Raising a lower bound one operator at a time: 6 electrons in 5 orbitals of metaboric acid with its O1–H bond stretched to 1.10 Å, with one electron added

Metaboric acid (BHO₂, SMILES OB=O, with its heavy atoms numbered from the left), with its O1–H bond stretched from 0.95 to 1.10 Å. It lies in the xy plane. Bond lengths in Å: B–O3 1.20. We keep 6 electrons in 5 atom-centred combinations of RHF/6-31G* orbitals, and freeze the other 16. They are 1 = sp(O1→H), 2 = s(H), 3 = pz(O1), 4 = px(B), 5 = p(O3).

Let a_p and b_p remove an up and a down electron from orbital p, and E_pq = a_p†a_q + b_p†b_q. Then H = Σ h_pq E_pq + ½ Σ (pq|rs) (E_pq E_rs − δ_qr E_ps) is defined by these rounded integrals, with h_pq = h_qp and (pq|rs) = (qp|rs) = (rs|pq). Any others are set to zero. That can drop small repulsion integrals, apart from their mean field, which we add to h. With that and the rounding, this H is only a model of the active space. Energies are in millihartree.
h11 = −3310, h22 = −2085, h33 = −2949, h44 = −1849, h55 = −1939, h12 = −320, h14 = 98, h15 = −6, h24 = 15, h25 = −4, h45 = −125
(11|11) = 1006, (11|22) = 505, (11|33) = 734, (11|44) = 337, (11|55) = 205, (22|22) = 784, (22|33) = 387, (22|44) = 233, (22|55) = 161, (33|33) = 724, (33|44) = 351, (33|55) = 219, (44|44) = 514, (44|55) = 364, (55|55) = 821
(12|12) = 16, (13|13) = 59, (14|14) = 4, (23|23) = 4, (34|34) = 5, (45|45) = 8
(11|12) = −15, (11|14) = 18, (11|15) = −9, (11|24) = −3, (11|45) = −16, (22|12) = 30, (22|14) = 3, (22|15) = −2, (22|25) = −5, (22|45) = −6, (33|12) = −20, (33|14) = 8, (33|15) = −6, (33|24) = −3, (33|45) = −15, (44|12) = −3, (44|25) = 2, (44|45) = 4, (55|14) = 5, (55|15) = −5, (55|24) = 3, (55|45) = −12
(12|14) = −2, (13|34) = −4

Here we add one electron, and keep the same orbitals and geometry.

E₀ is the lowest energy of this finite-basis H for N↑ = 4 up and N↓ = 3 down electrons. Write u_p = a_p†a_p and d_p = b_p†b_p for the occupations. ⟨H⟩ is linear in the moments, the expectation values of normal-ordered products, which make up the reduced density matrices (RDMs). As H is real, we can take the state to be real, so that a product and its adjoint have the same moment. Minimizing ⟨H⟩ over all values of the moments that meet a chosen set of necessary conditions is a semidefinite program, and gives a lower bound (the variational 2-RDM method, or bootstrap).

The N-representability conditions that we impose are:
- Sum rules: ⟨(N↑ − 4)X⟩ = ⟨(N↓ − 3)X⟩ = 0, where X is 1, a_p†a_q or b_p†b_q.
- Box bounds: a product of occupations has a moment between 0 and 1, and any other moment is within ±0.5.
- ⟨A†A⟩ ≥ 0 for each single operator A that is a product of one or two creators or annihilators.
- The square O†O has ⟨O†O⟩ ≥ 0 for every real combination O of the operators in a chosen basis, so that their moment matrix ⟨A†B⟩ is positive semidefinite. It has a block for each way of changing N↑ and N↓: a†a (with b†b and 1), a†b, b†a, aa, ba, bb, a†a†, a†b†, b†b†, a, b, a† and b†. Complete blocks give the P (pair), Q (hole pair) and G (particle–hole) conditions.

This H is small enough to diagonalize, so we do that first. To make a trial state, we take the main kets of the exact lowest state, and optimize and round their amplitudes. This trial state, which we don't normalize, gives an upper bound. In its kets, pq creates the singlet pair a_p†b_q† + a_q†b_p†, pp creates a_p†b_p†, and a lone p creates a_p†.
ψ = 200|11 33 55 4⟩ + 198|11 33 55 2⟩ + 167|12 33 55 4⟩ − 118|22 33 55 1⟩ + 110|22 33 55 4⟩ − 103|11 33 44 5⟩ + 91|11 33 45 2⟩ − 91|12 33 44 5⟩ − 61|22 33 44 5⟩ − 59|14 33 55 2⟩ − 57|22 33 45 1⟩ + 32|33 44 55 1⟩ + 31|33 44 55 2⟩ + 27|11 33 44 2⟩ + 27|15 33 44 2⟩ − 17|22 33 44 1⟩ − 12|11 24 33 5⟩ + 9|14 22 33 5⟩ − 6|11 22 33 5⟩ − 5|11 22 55 4⟩
Its energy is U ≈ −9938.206, and its correlation energy, counted from the determinant of its most occupied natural orbitals, is 23. The orbitals hold 1.36, 0.95, 2.00, 0.95 and 1.74 electrons. By the gap we mean U minus the lower bound, and by a gain or loss a rise or fall of the lower bound. We also solve with complete blocks beforehand, and use that bound and E₀ to judge our progress and decide when to stop.

We start from 37 operators, and add 38 by a quick search that, after each solve, takes the candidate with the highest estimated gain per operator. That gives this basis:
Block a†a: 1, u1, a1†a2, a1†a4, a2†a1, u2, a2†a3, a2†a4, u3, a4†a5, a5†a4, u5, d1, b1†b2, b1†b4, b2†b1, d2, b2†b4, b3†b2, d3, b4†b1, b5†b1, b5†b4, d5
Block a†b: all but a1†b5, a2†b3, a2†b5, a3†b2, a3†b5, a4†b2, a4†b5, a5†b1, a5†b3 and a5†b5
Block b†a: b1†a1, b1†a2, b1†a3, b2†a1, b2†a2, b3†a1, b3†a3
Block aa: a2a1
Block ba: b1a1, b2a1, b1a2, b2a2, b5a2
Block bb: b2b1
Block a†a†: a1†a2†, a2†a5†
Block a†b†: a1†b1†, a1†b2†, a2†b1†, a2†b2†, a5†b1†
Block b†b†: b1†b2†
Block a: a1, a2
Block b: all but b3
Block a†: all but a3†
Block b†: all but b3†
The bound is then −9963.11.

At each step we look for single operators or small groups that would rule out the current minimizer, and shortlist them, mainly by cheap estimates that use ψ. We try each candidate by solving again, and keep the one that raises the bound most per operator. Those that we show or work through are picked afterwards: the winner, and a sample that favours large gains and violations. Choices are made before rounding, and ties or very near ties are broken arbitrarily. Gains, losses and computed bounds follow from the rounded gaps, so a very small gain or loss shows as zero. Moments, matrix entries, weights and other diagnostics are each rounded from unrounded values, so they can disagree in the last digits, or show as zero when small. Numbers are computed in floating point unless they are called proved. Proved bounds are rounded outwards, and the windows between them come from the printed numbers, as do percentages. By the minimizer we mean the optimal moments, taken near their analytic centre if they aren't unique.

In tables, O combines the new operators, and perhaps some already in the basis, so that its square has a negative average at the minimizer.

Steps 1 to 5, showing only what we keep:
step | gap | add | O | ⟨O†O⟩ | in ψ | gain
1 | 24.90 | b2†b5 | b2†b4 + 0.9 u1 − 0.8 b2†b5 + 0.7 a2†a1 − 0.7 | −0.24 | 0.078 | 3.40
2 | 21.50 | a4†a1 | b5†b4 − 0.9 a4†a1 − 0.6 a2†a1 − 0.6 d5 | −0.22 | 0.025 | 4.09
3 | 17.41 | b4†b5 | u1 − a4†a1 − d5 − 0.6 b4†b5 | −0.086 | 0.018 | 4.24
4 | 13.17 | a3†b3† | a3†b3† + 0.9 a1†b1† + 0.4 a1†b2† | −0.072 | 0.0039 | 2.58
5 | 10.59 | a2†b4† | a1†b2† + 0.9 a1†b1† − 0.8 a2†b1† + 0.2 a2†b4† | −0.015 | 0.0011 | 2.03

The dual solution is a certificate: it writes ⟨H⟩ as the bound plus nonnegative terms, such as weighted squares. A term's slack is its value in ψ, so the slacks add up to the gap and show where the bound, or ψ, falls short. In a tight certificate, an operator's square can therefore have a large weight only if the operator nearly annihilates ψ. A certificate's split into squares isn't unique, so squares that we quote in different places can come from different splits.

Step 6. The gap is 8.56. We try 29 candidates.
Slack in each block or other part of the certificate, leaving out any that rounds to zero: box bounds 0.8, single operators 1.0, a†a 4.4, a†b 0.5, b†a 0.2, ba 0.6, a†b† 0.7, a† 0.4.
Terms with most slack, taking at most one from each block: the square of b1†b4 + 0.92 d1 + 0.88 d2 − 2.89 + … with weight 129 has 1.4; the square of a5†b5† with weight 258 has 1.0; 2.0(0.5 − ⟨d3a1†a5⟩) has 0.7.
The off-diagonal moments that lower the minimizer's energy most, relative to ψ, are ⟨d3a1†a5⟩ = 0.5 (0.13 in ψ; coefficient −12 in ⟨H⟩, counting every term with this moment), ⟨a4†a5⟩ = 0.136 (0.119 in ψ; coefficient −250 in ⟨H⟩), ⟨b1†b4⟩ = −0.130 (−0.116 in ψ; coefficient 196 in ⟨H⟩) and ⟨u1b1†b4⟩ = −0.107 (−0.086 in ψ; coefficient 36 in ⟨H⟩).
As a check, we then solve for each operator not yet in block a†a, with these gains: a1†a3 → 0.00; a1†a5 → 1.25; a2†a5 → 0.08; a3†a1 → 0.09; a3†a2 → 0.19; a3†a4 → 0.00; a3†a5 → 0.05; a4†a2 → 0.55; a4†a3 → 0.00; u4 → 0.00; a5†a1 → 1.23; a5†a2 → 0.29; a5†a3 → 0.00; b1†b3 → 0.00; b1†b5 → 0.94; b2†b3 → 0.00; b3†b1 → 0.00; b3†b4 → 0.00; b3†b5 → 0.00; b4†b2 → 0.47; b4†b3 → 0.00; d4 → 0.00; b5†b2 → 0.54; b5†b3 → 0.00.
And for each not yet in block ba: b3a1 → 0.00; b4a1 → 0.01; b5a1 → 0.00; b3a2 → 0.00; b4a2 → 0.06; b1a3 → 0.00; b2a3 → 0.00; b3a3 → 0.01; b4a3 → 0.00; b5a3 → 0.00; b1a4 → 0.01; b2a4 → 0.01; b3a4 → 0.00; b4a4 → 0.00; b5a4 → 0.00; b1a5 → 0.00; b2a5 → 0.00; b3a5 → 0.00; b4a5 → 0.00; b5a5 → 0.00.
The best of these is also the best of our candidates. We keep a1†a5, which moves an electron from p(O3) to sp(O1→H). The operator a1†a5 − 1.1 a4†a5 puts an electron into the bonding combination of sp(O1→H) and px(B), φ1 − 1.1φ4 (where φ_p is orbital p), which already holds 1.00 up electrons. So its square averages to only 0.0070 in ψ, against 0.32 for a1†a5 alone.

If a square averages to −v at the minimizer, forcing it up to zero should raise the bound by about kv²/2, where k is its stiffness. A new operator often gains more than that, since it allows other squares too. One extra solve gives the stiffness of every square: 1/k = gᵀ(∇²Φ)⁻¹g, where g is the gradient of that average with respect to the independent moments, and Φ = −μ Σ log det is the interior-point solver's barrier, summed over the blocks and scalar inequalities, at the central path's point with μ = gap/200.

Step 7. The gap is 7.31. We try 30 candidates, and show 12.
(a) The minimizer has ⟨u2⟩ = 0.673 (0.655 in ψ) and ⟨a4†a5⟩ = 0.135 (0.119 in ψ; coefficient −250 in ⟨H⟩). For A = a2†a4† and B = a2†a5†,
⟨A†A⟩ = 1 − ⟨u2⟩ − ⟨u4⟩ + ⟨u2u4⟩ = 0
⟨A†B⟩ = −⟨a4†a5⟩ + ⟨u2a4†a5⟩ = −0.0018, ⟨B†B⟩ = 1 − ⟨u2⟩ − ⟨u5⟩ + ⟨u2u5⟩ = 0
So O = A + B has ⟨O†O⟩ = −0.0036, against 0 in ψ.
Adding a2†a4† would give the enlarged matrix the lowest eigenvalue −0.0023, whose eigenvector's square has stiffness 23000, which suggests a gain of 0.06. It gains 0.12.
(b) The minimizer has ⟨a2†b5†b1a4⟩ = 0 (0.018 in ψ; coefficient 0 in ⟨H⟩) and ⟨a2†b4†b1a4⟩ = −0.067 (−0.049 in ψ; coefficient 0 in ⟨H⟩). For A = b5†b1, B = a4†a2, C = a1†a2 and D = b4†b1,
⟨A†A⟩ = ⟨d1⟩ − ⟨d1d5⟩ = 0.145
⟨A†B⟩ = ⟨a2†b5†b1a4⟩ = 0, ⟨B†B⟩ = ⟨u2⟩ − ⟨u2u4⟩ = 0.298
⟨A†C⟩ = ⟨a1†b1†b5a2⟩ = 0.006, ⟨B†C⟩ = −⟨u2a1†a4⟩ = 0.293, ⟨C†C⟩ = ⟨u2⟩ − ⟨u1u2⟩ = 0.311
⟨A†D⟩ = −⟨d1b4†b5⟩ = −0.275, ⟨B†D⟩ = ⟨a2†b4†b1a4⟩ = −0.067, ⟨C†D⟩ = ⟨a1†b1†b4a2⟩ = −0.022, ⟨D†D⟩ = ⟨d1⟩ − ⟨d1d4⟩ = 0.537
So O = A + 0.7B − 0.6C + 0.6D has ⟨O†O⟩ = −0.027, against 0.0061 in ψ.
Adding a4†a2 would give eigenvalue −0.025 and stiffness 0.76, so we expect less than 0.01. It gains 0.58.
(c) The minimizer has ⟨u2u3⟩ = 0.672 (0.655 in ψ) and ⟨a2†b3†b2a3⟩ = 0.004 (0.000 in ψ; coefficient 8 in ⟨H⟩). For A = a3†a2 and B = b3†b2,
⟨A†A⟩ = ⟨u2⟩ − ⟨u2u3⟩ = 0.0007
⟨A†B⟩ = ⟨a2†b3†b2a3⟩ = 0.0041, ⟨B†B⟩ = ⟨d2⟩ − ⟨d2d3⟩ = 0.0018
So O = A − 0.9B has ⟨O†O⟩ = −0.0052, against 0.00018 in ψ.
Adding a3†a2 would give eigenvalue −0.0030 and stiffness 26000, so we expect 0.12. It gains 0.21.
Gains from other candidates: a5†a1 → 0.41; a5†a2 → 0.16; b5†b2 → 0.38; a5†b1 → 0.25; b4†a1 → 0.27; b4†a2 → 0.33; a4†b1† → 0.13; b1†b4†, b2†b5† and b4†b5† → 0.09; b2†b5† and b4†b5† → 0.06.
We keep a4†a2, which moves an electron from s(H) to px(B).

Step 8. The gap is 6.73. We try 30 candidates, and show 8.
The minimizer has ⟨u1a4†a5⟩ = 0.135 (0.119 in ψ; coefficient −32 in ⟨H⟩) and ⟨d5a1†a5⟩ = 0.126 (0.109 in ψ; coefficient −10 in ⟨H⟩). For A = a5†a1, B = a4†a1, C = b5†b4 and D = d5,
⟨A†A⟩ = ⟨u1⟩ − ⟨u1u5⟩ = 0.0631
⟨A†B⟩ = −⟨u1a4†a5⟩ = −0.1347, ⟨B†B⟩ = ⟨u1⟩ − ⟨u1u4⟩ = 0.295
⟨A†C⟩ = ⟨a1†b5†b4a5⟩ = 0.0593, ⟨B†C⟩ = ⟨a1†b5†b4a4⟩ = −0.1212, ⟨C†C⟩ = ⟨d4⟩ − ⟨d4d5⟩ = 0.215
⟨A†D⟩ = ⟨d5a1†a5⟩ = 0.1259, ⟨B†D⟩ = ⟨d5a1†a4⟩ = −0.2260, ⟨C†D⟩ = ⟨b4†b5⟩ = 0.3963, ⟨D†D⟩ = ⟨d5⟩ = 0.783
So O = A + 0.4B + 0.4C − 0.25D has ⟨O†O⟩ = −0.0025, against 0.0042 in ψ.
Adding a5†a1 would give eigenvalue −0.017 and stiffness 1.5, so we expect less than 0.01. It gains 0.39.
Other candidates:
add | lowest eigenvector of the enlarged matrix | eigenvalue −v | eigenvector's square in ψ | k | kv²/2 | gain
a5†a2 | 0.7 a5†a2 − 0.5 b5†b4 − 0.4 b1†b2 + 0.2 a1†a2 + … | −0.079 | 0.0027 | 0.34 | <0.01 | 0.19
b1†b5 | 0.6 b1†b5 + 0.3 b2†b5 − 0.3 u1 + 0.3 u2 + … | −0.026 | 0.0059 | 7.6 | <0.01 | 0.90
b4†b2 | 0.5 b4†b2 − 0.4 u1 + 0.3 b5†b4 − 0.3 b4†b1 + … | −0.0054 | 0.0036 | 9100 | 0.13 | 0.46
a2†b5, a5†b5 | 0.6 a5†b5 + 0.5 a2†b4 − 0.4 a2†b5 + 0.3 a1†b2 + … | −0.061 | 0.0003 | 0.46 | <0.01 | 0.77
a5†b1 | 0.7 a5†b1 + 0.6 a2†b2 + 0.3 a1†b1 + 0.2 a4†b1 + … | −0.058 | 0.0013 | 0.39 | <0.01 | 0.19
b4†a2 | 0.7 b3†a3 + 0.6 b1†a2 + 0.3 b2†a2 − 0.2 b4†a2 + … | −0.0047 | 0.0022 | 26000 | 0.29 | 0.32
a4†b1† | 0.6 a3†b3† − 0.5 a4†b1† + 0.5 a1†b1† − 0.3 a5†b1† + … | −0.0046 | 0.00072 | 9400 | 0.10 | 0.39
We keep b1†b5, which moves an electron from p(O3) to sp(O1→H). To see why b1†b4 and b1†b5 go together, note that b1†b4|12 33 44 5⟩ = −b1†b5|12 33 55 4⟩. These kets have amplitudes −91 and 167 in ψ, so they cancel in b1†b4 − 0.54 b1†b5. Its square averages to 0.032 in ψ, against 0.090 for b1†b4 alone. The new certificate has b1†b5 in the square of b1†b4 − 0.52 b1†b5 + 0.46 d1 − 0.36 + …, with weight 134, and its cross terms with b1†b5 supply −138 of the coefficient −250 of ⟨b4†b5⟩ in ⟨H⟩.

Step 9. The gap is 5.83. We try 31 candidates, and show 13.
Terms with most slack: the square of d1 + 0.76 d2 + 0.72 d3 − 1.6 + … with weight 444 has 1.2; the square of a5†b5† with weight 241 has 1.0.
(a) The minimizer has ⟨u1⟩ = 0.690 (0.679 in ψ) and ⟨a1†b1†b3a3⟩ = −0.0054 (−0.0022 in ψ; coefficient 118 in ⟨H⟩). For A = a3†b3†, B = a1†b1† and C = a4†b1†,
⟨A†A⟩ = 1 − ⟨u3⟩ − ⟨d3⟩ + ⟨u3d3⟩ = 0.0005
⟨A†B⟩ = ⟨a1†b1†b3a3⟩ = −0.0054, ⟨B†B⟩ = 1 − ⟨u1⟩ − ⟨d1⟩ + ⟨u1d1⟩ = 0.060
⟨A†C⟩ = ⟨a3†b3†b1a4⟩ = −0.0019, ⟨B†C⟩ = −⟨a1†a4⟩ + ⟨d1a1†a4⟩ = 0.0731, ⟨C†C⟩ = 1 − ⟨u4⟩ − ⟨d1⟩ + ⟨u4d1⟩ = 0.093
So O = A + 0.6B − 0.5C has ⟨O†O⟩ = −0.0031, against 0.00053 in ψ.
Adding a4†b1† would give eigenvalue −0.0038 and stiffness 13000, so we expect 0.09. It gains 0.44.
(b) The minimizer has ⟨a2†b1†b2a5⟩ = 0 (−0.07 in ψ; coefficient 0 in ⟨H⟩). For A = a5†a2, B = b1†b2, C = a1†a2 and D = d1,
⟨A†A⟩ = ⟨u2⟩ − ⟨u2u5⟩ = 0.064
⟨A†B⟩ = ⟨a2†b1†b2a5⟩ = 0, ⟨B†B⟩ = ⟨d2⟩ − ⟨d1d2⟩ = 0.29
⟨A†C⟩ = −⟨u2a1†a5⟩ = −0.137, ⟨B†C⟩ = ⟨a1†b2†b1a2⟩ = 0.183, ⟨C†C⟩ = ⟨u2⟩ − ⟨u1u2⟩ = 0.31
⟨A†D⟩ = ⟨d1a2†a5⟩ = −0.078, ⟨B†D⟩ = ⟨b1†b2⟩ = 0.431, ⟨C†D⟩ = ⟨d1a1†a2⟩ = 0.22, ⟨D†D⟩ = ⟨d1⟩ = 0.68
So O = A − 0.9B + 0.6C + 0.5D has ⟨O†O⟩ = −0.12, against 0.005 in ψ.
Adding a5†a2 would give eigenvalue −0.081 and stiffness 0.30, so we expect less than 0.01. It gains 0.16.
Gains from other candidates: a3†a2 → 0.20; b4†b2 → 0.28; b5†b2 → 0.26; a2†b5 → 0.38; a4†b5 → 0.54; a5†b1 → 0.09; a5†b5 → 0.18; b1†a4 → 0.09; b4†a2 → 0.34; a4†a5† → 0.04; a5†b2† → 0.05.
We keep a4†b5, which moves an electron from p(O3) to px(B) and flips its spin. The operator a4†b5 − 1.9 a4†b4 takes an electron from the antibonding combination of p(O3) and px(B), φ5 − 1.9φ4, which holds only 0.03 down electrons. So its square averages to only 0.063 in ψ, against 0.22 for a4†b5 alone. The new certificate has a4†b5 in the square of a4†b4 − 0.62 a2†b1 − 0.62 a4†b5 + 0.4 a1†b2 + …, with weight 48, and its cross terms with a4†b5 supply −59 of the coefficient −250 of ⟨b4†b5⟩ in ⟨H⟩.

Step 10. The gap is 5.29. We try 31 candidates, and show 12.
Slack by part: single operators 0.9, a†a 2.9, a†b 0.5, b†a 0.2, ba 0.4, a†b† 0.4.
(a) The minimizer has ⟨a2†b3†b1a3⟩ = 0.006 (0.000 in ψ; coefficient 0 in ⟨H⟩) and ⟨u2d1⟩ = 0.497 (0.487 in ψ). For A = b1†a2, B = b3†a3, C = b2†a2 and D = b4†a2,
⟨A†A⟩ = ⟨u2⟩ − ⟨u2d1⟩ = 0.1773
⟨A†B⟩ = −⟨a2†b3†b1a3⟩ = −0.0056, ⟨B†B⟩ = ⟨u3⟩ − ⟨u3d3⟩ = 0.0036
⟨A†C⟩ = −⟨u2b1†b2⟩ = −0.2738, ⟨B†C⟩ = −⟨a2†b3†b2a3⟩ = −0.0041, ⟨C†C⟩ = ⟨u2⟩ − ⟨u2d2⟩ = 0.522
⟨A†D⟩ = −⟨u2b1†b4⟩ = 0.099, ⟨B†D⟩ = −⟨a2†b3†b4a3⟩ = 0.002, ⟨C†D⟩ = −⟨u2b2†b4⟩ = 0.048, ⟨D†D⟩ = ⟨u2⟩ − ⟨u2d4⟩ = 0.50
So O = A + B + 0.5C − 0.24D has ⟨O†O⟩ = −0.0089, against 0.0059 in ψ.
Adding b4†a2 would give eigenvalue −0.0046 and stiffness 31000, so we expect 0.33. It gains 0.33.
(b) The minimizer has ⟨u4u5⟩ = 0.637 (0.667 in ψ), ⟨a1†a2†a5a4⟩ = 0.012 (0.000 in ψ; coefficient 0 in ⟨H⟩), ⟨u2⟩ = 0.674 (0.655 in ψ), ⟨u1⟩ = 0.690, ⟨u4⟩ = 0.701, ⟨u5⟩ = 0.935 and ⟨u1u2⟩ = 0.364. For O = a1†a2† − a4†a5†,
⟨O†O⟩ = [1 − ⟨u1⟩ − ⟨u2⟩ + ⟨u1u2⟩] + [1 − ⟨u4⟩ − ⟨u5⟩ + ⟨u4u5⟩] − 2⟨a1†a2†a5a4⟩ = 0.000 + 0.001 − 0.024 = −0.023, against 0 in ψ.
Adding a4†a5† would give eigenvalue −0.012 and stiffness 800, so we expect 0.06. It gains 0.08.
(c) The minimizer has ⟨u2u3⟩ = 0.674 (0.655 in ψ) and ⟨a2†b3†b2a3⟩ = 0.004 (0.000 in ψ; coefficient 8 in ⟨H⟩). For A = a3†a2 and B = b3†b2,
⟨A†A⟩ = ⟨u2⟩ − ⟨u2u3⟩ = 0.0007
⟨A†B⟩ = ⟨a2†b3†b2a3⟩ = 0.0041, ⟨B†B⟩ = ⟨d2⟩ − ⟨d2d3⟩ = 0.0017
So O = A − 0.9B has ⟨O†O⟩ = −0.0053, against 0.00018 in ψ.
Adding a3†a2 would give eigenvalue −0.0030 and stiffness 36000, so we expect 0.16. It gains 0.25.
Gains from other candidates: a3†a1 → 0.12; a3†a5 → 0.08; a5†a1 → 0.32; a5†a2 → 0.18; a2†b5 → 0.31; a5†b1 → 0.05; b1†a5 and b4†a2 → 0.33; a4†b1† → 0.24; a5†b2† → 0.00.
We keep b4†a2, which moves an electron from s(H) to px(B) and flips its spin. The new certificate has b4†a2 in the square of b3†a3 + 0.95 b1†a2 + 0.55 b2†a2 − 0.24 b4†a2 + …, with weight 43.

Step 11. The gap is 4.96. We try 30 candidates.
Off the diagonal, the energy is lowered most by ⟨a4†a5⟩ = 0.135 (0.119 in ψ; coefficient −250 in ⟨H⟩), ⟨b1†b4⟩ = −0.126 (−0.116 in ψ; coefficient 196 in ⟨H⟩), ⟨u1a4†a5⟩ = 0.136 (0.119 in ψ; coefficient −32 in ⟨H⟩) and ⟨u3a4†a5⟩ = 0.135 (0.119 in ψ; coefficient −30 in ⟨H⟩).
As a check, we then solve for each operator not yet in block a†a, with these gains: a1†a3 → 0.00; a2†a5 → 0.04; a3†a1 → 0.01; a3†a2 → 0.03; a3†a4 → 0.00; a3†a5 → 0.00; a4†a3 → 0.00; u4 → 0.00; a5†a1 → 0.28; a5†a2 → 0.17; a5†a3 → 0.00; b1†b3 → 0.00; b2†b3 → 0.00; b3†b1 → 0.00; b3†b4 → 0.00; b3†b5 → 0.00; b4†b2 → 0.20; b4†b3 → 0.00; d4 → 0.00; b5†b2 → 0.12; b5†b3 → 0.00.
And for each not yet in block b†a: b1†a4 → 0.01; b1†a5 → 0.00; b2†a3 → 0.00; b2†a4 → 0.00; b2†a5 → 0.00; b3†a2 → 0.00; b3†a4 → 0.00; b3†a5 → 0.00; b4†a1 → 0.13; b4†a3 → 0.00; b4†a4 → 0.06; b4†a5 → 0.00; b5†a1 → 0.00; b5†a2 → 0.00; b5†a3 → 0.00; b5†a4 → 0.01; b5†a5 → 0.00.
The best of these is also the best of our candidates. We keep a5†a1, which moves an electron from sp(O1→H) to p(O3).

Step 12. The gap is 4.68. We try 31 candidates, and show 12.
(a) The minimizer has ⟨d3d5⟩ = 0.782 (0.793 in ψ) and ⟨d4⟩ = 0.242 (0.230 in ψ). For A = b3†b5†, B = b3†b4† and C = b1†b3†,
⟨A†A⟩ = 1 − ⟨d3⟩ − ⟨d5⟩ + ⟨d3d5⟩ = 0
⟨A†B⟩ = −⟨b4†b5⟩ + ⟨d3b4†b5⟩ = −0.0021, ⟨B†B⟩ = 1 − ⟨d3⟩ − ⟨d4⟩ + ⟨d3d4⟩ = 0.0008
⟨A†C⟩ = ⟨b1†b5⟩ − ⟨d3b1†b5⟩ = −0.0002, ⟨B†C⟩ = ⟨b1†b4⟩ − ⟨d3b1†b4⟩ = −0.0008, ⟨C†C⟩ = 1 − ⟨d1⟩ − ⟨d3⟩ + ⟨d1d3⟩ = 0.000
So O = A + 0.9B + 0.5C has ⟨O†O⟩ = −0.0041, against 0.00008 in ψ.
Adding b1†b3†, b3†b4† and b3†b5† would give eigenvalue −0.0019 and stiffness 74000, so we expect 0.13. They gain 0.18, though none of them helps alone.
(b) The minimizer has ⟨a2†b5†b4a5⟩ = 0 (−0.06 in ψ; coefficient 0 in ⟨H⟩), ⟨d4⟩ = 0.24, ⟨d5⟩ = 0.784, ⟨u2d4⟩ = 0.17, ⟨u4d5⟩ = 0.56, ⟨u5d5⟩ = 0.721, ⟨d5a4†a5⟩ = 0.119 and ⟨a2†b5†b4a4⟩ = 0.119. For O = a5†b5 + 0.9 a2†b4 + 0.9 a4†b5,
⟨O†O⟩ = [⟨d5⟩ − ⟨u5d5⟩] + 0.81[⟨d4⟩ − ⟨u2d4⟩] + 0.81[⟨d5⟩ − ⟨u4d5⟩] − 1.8⟨a2†b5†b4a5⟩ − 1.8⟨d5a4†a5⟩ − 1.62⟨a2†b5†b4a4⟩ = 0.063 + 0.057 + 0.181 + 0.000 − 0.214 − 0.193 = −0.106, against 0.010 in ψ.
Adding a5†b5 would give eigenvalue −0.047 and stiffness 0.31, so we expect less than 0.01. It gains 0.30.
Gains from other candidates: a2†a5 → 0.04; a5†a2 → 0.09; b4†b2 → 0.15; b5†b2 → 0.14; a2†b5 → 0.22; a5†b1 → 0.04; b4†a1 → 0.11; b4†a5, b5†a2 and b5†a5 → 0.00; a4†b1† → 0.25; a4†b4† → 0.04.
We keep a5†b5, which flips the spin in p(O3). The operator a5†b5 + 0.4 a4†b5 puts an electron into the combination of orbitals φ5 + 0.4φ4, which already holds 1.00 up electrons. So its square averages to only 0.0010 in ψ, against 0.048 for a5†b5 alone. The new certificate has a5†b5 in the square of a5†b4 − 0.44 a5†b5 − 0.19 a4†b5 + 0.01 a5†b2 + …, with weight 373, and its cross terms with a5†b5 supply −3.3 of the coefficient −8 of ⟨b2†b5⟩ in ⟨H⟩.

Step 13. The gap is 4.38. We try 30 candidates, and show 7.
(a) The minimizer has ⟨u4a1†a2⟩ = 0.308 (0.323 in ψ; coefficient −6 in ⟨H⟩) and ⟨u2⟩ = 0.672 (0.655 in ψ). For A = a2†a4†, B = a4†a5† and C = a1†a4†,
⟨A†A⟩ = 1 − ⟨u2⟩ − ⟨u4⟩ + ⟨u2u4⟩ = 0
⟨A†B⟩ = ⟨a2†a5⟩ − ⟨u4a2†a5⟩ = −0.0023, ⟨B†B⟩ = 1 − ⟨u4⟩ − ⟨u5⟩ + ⟨u4u5⟩ = 0
⟨A†C⟩ = −⟨a1†a2⟩ + ⟨u4a1†a2⟩ = −0.0016, ⟨B†C⟩ = ⟨a1†a5⟩ − ⟨u4a1†a5⟩ = −0.0003, ⟨C†C⟩ = 1 − ⟨u1⟩ − ⟨u4⟩ + ⟨u1u4⟩ = 0
So O = A + 0.8B + 0.6C has ⟨O†O⟩ = −0.0059, against 0 in ψ.
Adding a1†a4†, a2†a4† and a4†a5† would give eigenvalue −0.0033 and stiffness 10000, so we expect 0.05. They gain 0.29, and separately they gain 0.02, 0.04 and 0.02.
(b) The minimizer has ⟨u4b1†b2⟩ = 0.305 (0.316 in ψ; coefficient −6 in ⟨H⟩). For A = a4†b2 and B = a4†b1,
⟨A†A⟩ = ⟨d2⟩ − ⟨u4d2⟩ = 0.0738
⟨A†B⟩ = ⟨b1†b2⟩ − ⟨u4b1†b2⟩ = 0.1262, ⟨B†B⟩ = ⟨d1⟩ − ⟨u4d1⟩ = 0.203
So O = A − 0.6B has ⟨O†O⟩ = −0.0046, against 0.00026 in ψ.
Adding a4†b2 would give eigenvalue −0.0056 and stiffness 1.1, so we expect less than 0.01. It gains 0.40.
Gains from other candidates: b4†b2 → 0.12; a2†b5 → 0.32; a5†b1 → 0.00; b4†a1 → 0.13; a4†b1† → 0.29.
We keep a4†b2, which moves an electron from s(H) to px(B) and flips its spin. The operator a4†b2 − 0.6 a4†b1 takes an electron from the antibonding combination of s(H) and sp(O1→H), φ2 − 0.6φ1, which holds only 0.012 down electrons. So its square averages to only 0.00026 in ψ, against 0.072 for a4†b2 alone. The new certificate has a4†b2 in the square of a4†b2 − 0.68 a4†b1 − 0.2 a1†b2 − 0.11 a5†b2 + …, with weight 107, and its cross terms with a4†b2 supply −145 of the coefficient −640 of ⟨b1†b2⟩ in ⟨H⟩.

Step 14. The gap is 3.98. We try 29 candidates, and show 9.
add | eigenvector | −v | in ψ | k | kv²/2 | gain
a5†a2 | 0.7 a5†a2 − 0.6 b1†b2 + 0.2 d1 + 0.2 a1†a2 + … | −0.064 | 0.0035 | 0.21 | <0.01 | 0.14
b4†b2 | 0.4 b4†b2 − 0.4 u3 + 0.3 a4†a2 + 0.3 u2 + … | −0.0029 | 0.0023 | 21000 | 0.09 | 0.21
b5†b2 | 0.6 b5†b2 + 0.4 a1†a4 + 0.3 u1 − 0.3 a1†a2 + … | −0.012 | 0.0015 | 290 | 0.02 | 0.16
a2†b5 | 0.6 a5†b4 + 0.6 a2†b5 − 0.3 a5†b5 − 0.3 a2†b4 + … | −0.025 | 0.0022 | 0.29 | <0.01 | 0.24
a5†b1 | 0.7 a5†b1 + 0.6 a2†b2 + 0.2 a1†b1 − 0.2 a2†b1 + … | −0.061 | 0.0010 | 0.22 | <0.01 | 0.11
b4†a1 | 0.7 b3†a3 + 0.5 b1†a2 − 0.4 b1†a1 + 0.1 b4†a1 + … | −0.0019 | 0.0018 | 53000 | 0.10 | 0.11
b4†a4 | 0.8 b3†a3 + 0.5 b1†a2 + 0.3 b2†a2 − 0.08 b4†a4 + … | −0.0015 | 0.0021 | 39000 | 0.04 | 0.08
a1†a5† | 0.7 a1†a5† − 0.7 a1†a2† − 0.04 a2†a5† | −0.0017 | 0 | 10000 | 0.01 | 0.02
a2†a4† | 0.7 a2†a4† + 0.7 a2†a5† + 0.2 a1†a2† | −0.0013 | 0 | 140000 | 0.12 | 0.10
We keep a2†b5, which moves an electron from p(O3) to s(H) and flips its spin. The operator a2†b5 − 1.9 a2†b4 takes an electron from the antibonding combination of p(O3) and px(B), φ5 − 1.9φ4, which holds only 0.03 down electrons. So its square averages to only 0.019 in ψ, against 0.27 for a2†b5 alone. The new certificate has a2†b5 in the square of a2†b4 − 0.58 a2†b5 − 0.49 a1†b4 + 0.25 a2†b1 + …, with weight 64, and its cross terms with a2†b5 supply −75 of the coefficient −250 of ⟨b4†b5⟩ in ⟨H⟩.

Step 15. The gap is 3.74. We try 29 candidates, and show 12.
Slack by part: single operators 0.59, a†a 2.11, a†b 0.56, b†a 0.11, a†b† 0.37.
Terms with most slack: the square of d1 + 0.9 d2 + 0.74 d3 − 1.81 + … with weight 299 has 1.1; the square of a5†b5† with weight 147 has 0.6.
(a) The minimizer has ⟨a2†b1†b2a5⟩ = 0 (−0.07 in ψ; coefficient 0 in ⟨H⟩), ⟨d1⟩ = 0.684, ⟨d2⟩ = 0.29, ⟨u1d1⟩ = 0.43, ⟨u2d2⟩ = 0.15, ⟨u5d1⟩ = 0.64, ⟨d1a1†a5⟩ = 0.098 and ⟨a1†b2†b1a2⟩ = 0.183. For O = a5†b1 + 0.9 a1†b1 + 0.9 a2†b2,
⟨O†O⟩ = [⟨d1⟩ − ⟨u5d1⟩] + 0.81[⟨d1⟩ − ⟨u1d1⟩] + 0.81[⟨d2⟩ − ⟨u2d2⟩] − 1.8⟨d1a1†a5⟩ − 1.8⟨a2†b1†b2a5⟩ − 1.62⟨a1†b2†b1a2⟩ = 0.044 + 0.206 + 0.113 − 0.176 + 0.000 − 0.296 = −0.109, against 0.006 in ψ.
Adding a5†b1 would give eigenvalue −0.061 and stiffness 0.21, so we expect less than 0.01. It gains 0.14.
(b) The minimizer has ⟨u5d5⟩ = 0.725 (0.745 in ψ) and ⟨u2⟩ = 0.670 (0.655 in ψ). For A = a5†b5†, B = a2†b1†, C = a2†b2† and D = a2†b4†,
⟨A†A⟩ = 1 − ⟨u5⟩ − ⟨d5⟩ + ⟨u5d5⟩ = 0
⟨A†B⟩ = ⟨a2†b1†b5a5⟩ = 0, ⟨B†B⟩ = 1 − ⟨u2⟩ − ⟨d1⟩ + ⟨u2d1⟩ = 0.139
⟨A†C⟩ = ⟨a2†b2†b5a5⟩ = 0.0021, ⟨B†C⟩ = −⟨b1†b2⟩ + ⟨u2b1†b2⟩ = −0.159, ⟨C†C⟩ = 1 − ⟨u2⟩ − ⟨d2⟩ + ⟨u2d2⟩ = 0.191
⟨A†D⟩ = ⟨a2†b4†b5a5⟩ = −0.029, ⟨B†D⟩ = −⟨b1†b4⟩ + ⟨u2b1†b4⟩ = 0.031, ⟨C†D⟩ = −⟨b2†b4⟩ + ⟨u2b2†b4⟩ = 0.009, ⟨D†D⟩ = 1 − ⟨u2⟩ − ⟨d4⟩ + ⟨u2d4⟩ = 0.25
So O = A − 0.5B − 0.5C + 0.2D has ⟨O†O⟩ = −0.0087, against 0.0014 in ψ.
Adding a5†b5† would give eigenvalue −0.0066 and stiffness 0.29, so we expect less than 0.01. It gains 1.38.
Gains from other candidates: a2†a5 → 0.12; a3†a2 → 0.05; a3†a4 → 0.07; a5†a2 → 0.26; b4†b2 → 0.17; b4†a1 → 0.09; b4†a4 → 0.08; a1†a4† → 0.20; a4†a5† → 0.01; b1†b3†, b2†b3† and b3†b4† → 0.12.
We keep a5†b5†, which puts a pair into p(O3). Note that a5†b5†|11 33 44 2⟩ = −a2†b4†|11 33 55 4⟩. These kets have amplitudes 27 and 200 in ψ, so they cancel in a5†b5† + 0.14 a2†b4†. Its square averages to 0.00017 in ψ, against 0.0040 for a5†b5† alone. The new certificate has a5†b5† in the square of a5†b5† + 0.1 a2†b4† + 0.07 a5†b1† + 0.04 a1†b1†, with weight 663.

Step 16. The gap is 2.356. We try 29 candidates, and show 10.
Terms with most slack: the square of d1 + 0.96 d2 + 0.72 d3 − 2.5 + … with weight 364 has 0.8; the square of a1†b1† + 0.82 a3†b3† + 0.54 a5†b5† + 0.4 a1†b2† + … with weight 359 has 0.28.
(a) The minimizer has ⟨u5d5⟩ = 0.733 (0.745 in ψ). For A = a5†b5†, B = a4†b4† and C = a2†b4†,
⟨A†A⟩ = 1 − ⟨u5⟩ − ⟨d5⟩ + ⟨u5d5⟩ = 0.0030
⟨A†B⟩ = ⟨a4†b4†b5a5⟩ = 0.0278, ⟨B†B⟩ = 1 − ⟨u4⟩ − ⟨d4⟩ + ⟨u4d4⟩ = 0.208
⟨A†C⟩ = ⟨a2†b4†b5a5⟩ = −0.0279, ⟨B†C⟩ = −⟨a2†a4⟩ + ⟨d4a2†a4⟩ = −0.227, ⟨C†C⟩ = 1 − ⟨u2⟩ − ⟨d4⟩ + ⟨u2d4⟩ = 0.261
So O = A − 0.3B − 0.16C has ⟨O†O⟩ = −0.0011, against 0.00027 in ψ.
Adding a4†b4† would give eigenvalue −0.0019 and stiffness 50000, so we expect 0.090. It gains 0.339.
(b) The minimizer has ⟨a2†b1†b4a5⟩ = 0 (0.011 in ψ; coefficient 0 in ⟨H⟩) and ⟨d4⟩ = 0.237 (0.230 in ψ). For A = a5†b4†, B = a2†b1†, C = a1†b2† and D = a2†b4†,
⟨A†A⟩ = 1 − ⟨u5⟩ − ⟨d4⟩ + ⟨u5d4⟩ = 0.050
⟨A†B⟩ = ⟨a2†b1†b4a5⟩ = 0, ⟨B†B⟩ = 1 − ⟨u2⟩ − ⟨d1⟩ + ⟨u2d1⟩ = 0.143
⟨A†C⟩ = ⟨a1†b2†b4a5⟩ = −0.007, ⟨B†C⟩ = ⟨a1†b2†b1a2⟩ = 0.187, ⟨C†C⟩ = 1 − ⟨u1⟩ − ⟨d2⟩ + ⟨u1d2⟩ = 0.255
⟨A†D⟩ = −⟨a2†a5⟩ + ⟨d4a2†a5⟩ = 0.117, ⟨B†D⟩ = −⟨b1†b4⟩ + ⟨u2b1†b4⟩ = 0.030, ⟨C†D⟩ = ⟨a1†b2†b4a2⟩ = −0.011, ⟨D†D⟩ = 1 − ⟨u2⟩ − ⟨d4⟩ + ⟨u2d4⟩ = 0.261
So O = A + 0.8B − 0.5C − 0.5D has ⟨O†O⟩ = −0.019, against 0.0035 in ψ.
Adding a5†b4† would give eigenvalue −0.011 and stiffness 0.16, so we expect less than 0.001. It gains 0.525.
Gains from other candidates: a2†a5 → 0.328; a5†a2 → 0.334; a3†b2 → 0.133; a5†b1 → 0.140; b5†a2 → 0.018; a1†a4†, a1†a5† and a4†a5† → 0.191; a1†a5† → 0.038; a1†b4† → 0.310.
We keep a5†b4†, which puts a pair into px(B) and p(O3). Note that a5†b5†|11 33 44 2⟩ = −a5†b4†|11 33 45 2⟩. These kets have amplitudes 27 and 91 in ψ, so they cancel in a5†b5† + 0.3 a5†b4†. Its square averages to less than 0.000001 in ψ, against 0.0040 for a5†b5† alone. The new certificate has a5†b4† in the square of a5†b5† + 0.42 a5†b4† + 0.26 a1†b1† + 0.09 a1†b2† + …, with weight 512.

Step 17. The gap is 1.831. We try 30 candidates, and show 8.
Off the diagonal, the energy is lowered most by ⟨b1†b4⟩ = −0.121 (−0.116 in ψ; coefficient 196 in ⟨H⟩), ⟨a4†a5⟩ = 0.122 (0.119 in ψ; coefficient −250 in ⟨H⟩), ⟨a1†b1†b3a3⟩ = −0.006 (−0.002 in ψ; coefficient 118 in ⟨H⟩) and ⟨a1†b3†b1a3⟩ = −0.0017 (0.0000 in ψ; coefficient 118 in ⟨H⟩).
add | eigenvector | −v | in ψ | k | kv²/2 | gain
a2†a5 | 0.6 a2†a5 − 0.5 b2†b1 + 0.3 d2 − 0.3 d1 + … | −0.029 | 0.0081 | 0.25 | <0.001 | 0.156
a5†a2 | 0.7 a5†a2 − 0.6 b1†b2 + 0.2 a1†a2 + 0.2 d1 + … | −0.058 | 0.0030 | 0.093 | <0.001 | 0.151
a3†b2 | 0.7 a3†b2 − 0.4 a4†b3 + 0.4 a1†b3 − 0.3 a3†b1 + … | −0.0065 | 0.0010 | 0.19 | <0.001 | 0.118
a5†b1 | 0.7 a5†b1 + 0.6 a2†b2 + 0.2 a1†b1 + 0.2 a4†b1 + … | −0.057 | 0.0010 | 0.10 | <0.001 | 0.142
a1†b4† | 0.6 a3†b3† + 0.4 a5†b5† + 0.4 a1†b1† − 0.4 a1†b4† + … | −0.0014 | 0.00048 | 2200 | 0.002 | 0.146
a3†b5†, a5†b3† | 0.7 a5†b3† − 0.7 a3†b5† | −0.0034 | 0 | 5200 | 0.030 | 0.032
a4†b1† | 0.7 a3†b3† − 0.6 a4†b1† − 0.2 a5†b4† + 0.2 a1†b1† + … | −0.0029 | 0.00033 | 20000 | 0.084 | 0.141
a5†b2† | 0.7 a5†b2† − 0.6 a2†b1† + 0.3 a1†b2† − 0.3 a2†b2† + … | −0.054 | 0.0015 | 0.11 | <0.001 | 0.089
We keep a2†a5, which moves an electron from p(O3) to s(H).

Step 18. The gap is 1.675. We try 30 candidates, and show 9.
Slack by part: a†a 1.07, a†b 0.19, b†a 0.07, a†b† 0.35.
add | eigenvector | −v | in ψ | k | kv²/2 | gain
a5†a2 | 0.6 a5†a2 − 0.4 u3 − 0.4 a5†a1 − 0.3 a5†a4 + … | −0.0020 | 0.00043 | 37000 | 0.074 | 0.143
a1†b5 | 0.7 a3†b3 + 0.5 a1†b5 − 0.3 a4†b5 − 0.3 a1†b4 + … | −0.0057 | 0.0010 | 0.12 | <0.001 | 0.089
a3†b2 | 0.7 a3†b2 − 0.4 a4†b3 + 0.4 a1†b3 − 0.3 a3†b1 + … | −0.0064 | 0.0010 | 0.17 | <0.001 | 0.085
a5†b1 | 0.6 a5†b1 − 0.5 a5†b2 + 0.3 a1†b1 + 0.2 a2†b1 + … | −0.0018 | 0.00005 | 1.1 | <0.001 | 0.165
a5†b3 | 0.7 a3†b1 + 0.5 a5†b3 + 0.4 a4†b3 − 0.2 a1†b3 + … | −0.0011 | 0.00070 | 36000 | 0.022 | 0.022
b5†a2 | 0.8 b3†a3 + 0.6 b5†a2 + 0.3 b4†a2 + 0.03 b2†a2 + … | −0.0068 | 0.00093 | 780 | 0.018 | 0.024
a4†b1† | 0.7 a3†b3† − 0.6 a4†b1† + 0.2 a1†b1† − 0.2 a5†b4† + … | −0.0029 | 0.00036 | 20000 | 0.084 | 0.131
a4†b2† | 0.7 a3†b3† + 0.6 a4†b2† − 0.2 a1†b2† − 0.2 a5†b5† + … | −0.0081 | 0.00041 | 0.10 | <0.001 | 0.088
a4†b4† | 0.7 a5†b4† + 0.5 a4†b4† + 0.3 a2†b2† − 0.2 a1†b1† + … | −0.0010 | 0.00015 | 16000 | 0.008 | 0.173
We keep a4†b4†, which puts a pair into px(B). Note that a5†b4†|11 33 45 2⟩ = −a4†b4†|11 33 55 2⟩. These kets have amplitudes 91 and 198 in ψ, so they cancel in a5†b4† + 0.46 a4†b4†. Its square averages to 0.00006 in ψ, against 0.045 for a5†b4† alone. The new certificate has a4†b4† in the square of a5†b4† + 0.53 a4†b4† − 0.14 a5†b5† + 0.05 a1†b2† + …, with weight 297.

Step 19. The gap is 1.502. We try 30 candidates, and show 8.
Terms with most slack: the square of d2 + 0.95 d1 + 0.62 d3 − 2.6 + … with weight 180 has 0.38; the square of a3†b3† + 0.81 a1†b1† + 0.42 a5†b4† + 0.4 a5†b5† + … with weight 359 has 0.24; the square of a4†b4 − 0.8 a1†b1 + 0.72 a3†b3 + 0.65 a5†b4 + … with weight 64 has 0.09.
add | eigenvector | −v | in ψ | k | kv²/2 | gain
a5†a2 | 0.6 a5†a2 − 0.5 a5†a1 − 0.4 a5†a4 − 0.3 u3 + … | −0.0023 | 0.00028 | 30000 | 0.079 | 0.154
a3†b2 | 0.8 a3†b2 − 0.4 a4†b3 + 0.4 a1†b3 − 0.2 a3†b1 + … | −0.0061 | 0.0010 | 0.14 | <0.001 | 0.027
a5†b1 | 0.7 a5†b2 − 0.6 a5†b1 − 0.3 a2†b1 − 0.2 a5†b4 + … | −0.0021 | 0.00004 | 2.2 | <0.001 | 0.214
b4†a1 | 0.8 b3†a3 + 0.4 b1†a2 + 0.2 b2†a2 + 0.08 b4†a1 + … | −0.00036 | 0.00094 | 170000 | 0.011 | 0.020
b5†a2 | 0.8 b3†a3 + 0.6 b5†a2 + 0.3 b4†a2 + 0.03 b2†a2 + … | −0.0051 | 0.00089 | 900 | 0.012 | 0.018
a4†b1† | 0.7 a3†b3† − 0.6 a4†b1† + 0.2 a1†b1† + 0.2 a4†b4† + … | −0.0027 | 0.00024 | 24000 | 0.087 | 0.129
a4†b2† | 0.7 a3†b3† + 0.6 a4†b2† − 0.2 a1†b2† + 0.2 a2†b2† + … | −0.0077 | 0.00034 | 0.090 | <0.001 | 0.081
b1†b3†, b3†b4†, b3†b5† | 0.6 b3†b4† + 0.6 b3†b5† + 0.5 b1†b3† | −0.0012 | 0.00004 | 130000 | 0.094 | 0.099
We keep a5†b1, which moves an electron from sp(O1→H) to p(O3) and flips its spin. The new certificate has a5†b1 in the square of a5†b1 − 0.84 a5†b2 + 0.76 a5†b4 + 0.36 a5†b5 + …, with weight 96, and its cross terms with a5†b1 supply −161 of the coefficient −640 of ⟨b1†b2⟩ in ⟨H⟩.

Steps 20 to 23, showing only what we keep:
step | gap | add | O | ⟨O†O⟩ | in ψ | gain
20 | 1.288 | a3†b2 | a3†b2 + 0.6 a1†b3 − 0.6 a4†b3 | −0.0095 | 0.0021 | 0.222
21 | 1.066 | a4†b1† | a3†b3† + 0.7 a1†b1† − 0.6 a4†b1† | −0.0026 | 0.00078 | 0.233
22 | 0.833 | a1†b4† | a1†b1† + 0.9 a1†b2† − 0.8 a1†b4† + 0.74 a4†b1† + 0.5 a4†b4† | −0.0024 | 0.00035 | 0.101
23 | 0.732 | a5†a2 | (no short one found with round coefficients and a sizeable violation) | – | – | 0.085

With 23 operators added, the bound is −9938.853 and the gap is 0.647. We stop here to keep the program small.

To judge what completing one block would gain, we can add up kv²/2 over the negative eigenvectors that it would have at the last minimizer:
block | lowest eigenvalue | Σ kv²/2 | gain
a†a | −0.011 | 0.030 | 0.207
a†b | −0.0042 | <0.001 | 0.172
b†a | −0.011 | 0.002 | 0.230
aa | 0.0069 | 0 | 0.000
ba | −0.00063 | <0.001 | 0.014
bb | −0.000057 | 0.001 | 0.001
a†a† | −0.00067 | 0.080 | 0.068
a†b† | −0.011 | 0.001 | 0.476
b†b† | −0.00061 | 0.083 | 0.130
Completing every block, which gives all of P, Q and G, would leave a gap of 0.087. Adding the T1 and T2 conditions as well, ⟨O†O + OO†⟩ ≥ 0 for every cubic O, would leave 0.085.

To see which of the first 18 choices still matter, we take each out of the final basis in turn:
operators | gain when added | loss if removed now
b2†b5 | 3.40 | 0.116
a4†a1 | 4.09 | 0.080
b4†b5 | 4.24 | 0.225
a3†b3† | 2.58 | 2.50
a2†b4† | 2.03 | 0.235
a1†a5 | 1.25 | 0.091
a4†a2 | 0.58 | 0.111
b1†b5 | 0.90 | 0.462
a4†b5 | 0.54 | 0.225
b4†a2 | 0.33 | 0.127
a5†a1 | 0.28 | 0.082
a5†b5 | 0.30 | 0.026
a4†b2 | 0.40 | 0.490
a2†b5 | 0.24 | 0.165
a5†b5† | 1.38 | 1.133
a5†b4† | 0.525 | 0.168
a2†a5 | 0.156 | 0.106
a4†b4† | 0.173 | 0.160

The sum-of-squares certificate for the conditions that we chose, rounded to rational numbers and verified in exact arithmetic, proves E₀ ≥ −9938.853. These are some of its main squares:
weight | operator | slack
821 | a1†b1† + 0.24 a2†b1† − 0.14 a2†b2† + 0.13 a1†b2† + … | 0.01
370 | a2†b2† + 0.57 a2†b1† + 0.52 a1†b2† − 0.14 a2†b4† + … | 0.005
272 | a1†b2 − 0.72 a1†b1 − 0.61 a2†b1 + 0.5 a2†b2 + … | 0.001
255 | d2 + 0.74 d3 + 0.68 d1 − 3.12 + … | 0.12
176 | b5†b1 + 0.53 b4†b1 + 0.34 a4†a5 − 0.38 + … | 0.04
173 | a2†b1† − 0.92 a1†b2† − 0.3 a4†b1† + 0.14 a1†b4† + … | 0.003

With the trial state, we have proved −9938.853 ≤ E₀ ≤ −9938.205, a window of 0.648, or 2.8% of ψ's correlation energy. Our earlier diagonalization gave E₀ ≈ −9938.291, so the lower bound is off by 0.562 and the upper by 0.086.